5 to 59 fermions held together by a power-law potential

N identical fermions move in the three-dimensional continuum at zero total momentum, with H = Σpᵢ²/2m + Σv(rᵢⱼ) over all pairs and v(r) = r^(3/2). Units are ħ = m = 1. They have three spin states. Bound the bottom E of the spectrum when these hold 2 + 2 + 1, 4 + 4 + 3, 6 + 6 + 6 or 20 + 20 + 19 particles.

Bounds are rounded outwards (lower ones down, upper ones up), with each boson energy in the summary rounded up. Gaps come from the printed numbers.

Pairs. At zero total momentum H is the sum over pairs of ap² + v with a = 2/N (Hall–Post), so an even pair is above that operator's lowest even level, and an odd pair above its lowest odd one. Even pairs outnumber odd ones by at most Σ(column − row) over the Young diagram whose columns are the spin populations.
Stars. H is also half the sum, over each choice of a central particle, of the others moving independently around it in ap² + v with a = 1/(N − 1) (Lévy-Leblond). They must fill its levels by Pauli's rule. Let Fₙ be the sum of the lowest n states; labels such as 1p count the levels within a partial wave. A spin state with n particles then contributes [(N − n)Fₙ + nFₙ₋₁]/2.
Upper bounds come from determinants of oscillator orbitals, the lowest being exp(−r²/2s), filled in the order x, y, z, xx, xy, xz, yy, …. With Q quanta, their internal kinetic energy is (Q + (3/2)(N − 1))/2s, and their potential energy is a sum of Talmi integrals Iₖ, the means of v in the densities r²ᵏ exp(−r²/2s). As v is concave in r², any tangent α + λr² lies above it, and that solvable problem bounds E from the same side (envelope theory).

N = 2 + 2 + 1. At a = 2/5 the even and odd levels are at least 1.828 and 2.870. The diagram gives 2, so at least 4 of the 10 pairs are odd, and E ≥ 6 × 1.828 + 4 × 2.870 ≥ 22.44. At a = 1/4 the lowest states are at or above 1.494 (1s) and 2.346 (1p ×3), so E ≥ 3 F₂ + 4 F₁ = 3 × 3.840 + 4 × 1.494 ≥ 17.49. The determinant has Q = 2 and ⟨H⟩ = 4/s + (23/4)I₀ + (7/2)I₁ + (3/4)I₂. At s = 0.398, I₀, I₁, … ≈ 1.0774, 1.6161, 2.1009, so ⟨H⟩ ≈ 10.05 + 13.43 and E ≤ 23.48. The tangent at r = 1.24 has α ≈ 0.3452 and λ ≈ 0.6735, so E ≤ 10α + 8√(10λ) ≤ 24.22.

N = 4 + 4 + 3. At a = 2/11 the even and odd levels are at least 1.304 and 2.047. The diagram gives −5, so at least 30 of the 55 pairs are odd, and E ≥ 25 × 1.304 + 30 × 2.047 ≥ 94.0. At a = 1/10 the lowest states are at or above 1.009 (1s) and 1.584 (1p ×3), so E ≥ 7 F₄ + 8 F₃ + 1.5 F₂ = 7 × 5.761 + 8 × 4.177 + 1.5 × 2.593 ≥ 77.6. The determinant has Q = 8 and ⟨H⟩ = 11.5/s + (79/4)I₀ + (53/2)I₁ + (35/4)I₂. At s = 0.258, I₀, I₁, … ≈ 0.7783, 1.168, 1.518, so ⟨H⟩ ≈ 44.6 + 59.6 and E ≤ 104.2. The tangent at r = 1.07 has α ≈ 0.2767 and λ ≈ 0.7251, so E ≤ 55α + 23√(22λ) ≤ 107.1.

N = 6 + 6 + 6. At a = 1/9 the even and odd levels are at least 1.056 and 1.657. The diagram gives −27, so at least 90 of the 153 pairs are odd, and E ≥ 63 × 1.056 + 90 × 1.657 ≥ 215.6. At a = 1/17 the lowest states are at or above 0.804 (1s), 1.262 (1p ×3), 1.658 (2s) and 1.694 (1d ×5), so E ≥ 18 F₆ + 9 F₅ = 18 × 7.942 + 9 × 6.248 ≥ 199.1. The determinant has Q = 21 and ⟨H⟩ = 23.25/s + (2691/64)I₀ + (1131/16)I₁ + (381/32)I₂ + (303/16)I₃ + (603/64)I₄. At s = 0.199, I₀, I₁, … ≈ 0.6406, 0.9609, 1.249, 1.517, 1.770, so ⟨H⟩ ≈ 116.83 + 155.13 and E ≤ 272.0. The tangent at r = 1.03 has α ≈ 0.2613 and λ ≈ 0.7390, so E ≤ 153α + 46.5√(36λ) ≤ 279.9.

N = 20 + 20 + 19. At a = 2/59 the even and odd levels are at least 0.6349 and 0.9966. The diagram gives −493, so at least 1102 of the 1711 pairs are odd, and E ≥ 609 × 0.6349 + 1102 × 0.9966 ≥ 1484. At a = 1/58 the lowest states are at or above 0.4752 (1s), 0.7459 (1p ×3), 0.9802 (2s), 1.0011 (1d ×5), 1.2224 (2p ×3) and 1.2459 (1f ×7), so E ≥ 39 F₂₀ + 40 F₁₉ + 9.5 F₁₈ = 39 × 21.0871 + 40 × 19.8412 + 9.5 × 18.5953 ≥ 1792. The determinant has Q = 132 and ⟨H⟩ ≈ 109.5/s + 7429 s^(3/4). At s = 0.106, ⟨H⟩ ≈ 1033.0 + 1380.1 and E ≤ 2414. The tangent at r = 0.882 has α ≈ 0.2071 and λ ≈ 0.7986, so E ≤ 1711α + 219√(118λ) ≤ 2481.

Summary. The first bound puts every pair in the even level. The gap is between the best lower bound and the upper one, relative to the trial state's kinetic energy.
N | no Pauli rule | parity | stars | upper bound | gap
2 + 2 + 1 | 18.28 | 22.44 | 17.49 | 23.48 | 10% (parity)
4 + 4 + 3 | 71.7 | 94.0 | 77.6 | 104.2 | 23% (parity)
6 + 6 + 6 | 161.5 | 215.6 | 199.1 | 272.0 | 48% (parity)
20 + 20 + 19 | 1086 | 1484 | 1792 | 2414 | 60% (stars)
Subtracting the energy of a Gaussian state of as many bosons proves that antisymmetry costs at least 22.44 − 18.31 = 4.13 for N = 5, 94.0 − 71.8 = 22.2 for N = 11, 215.6 − 161.8 = 53.8 for N = 18 and 1792 − 1088 = 704 for N = 59.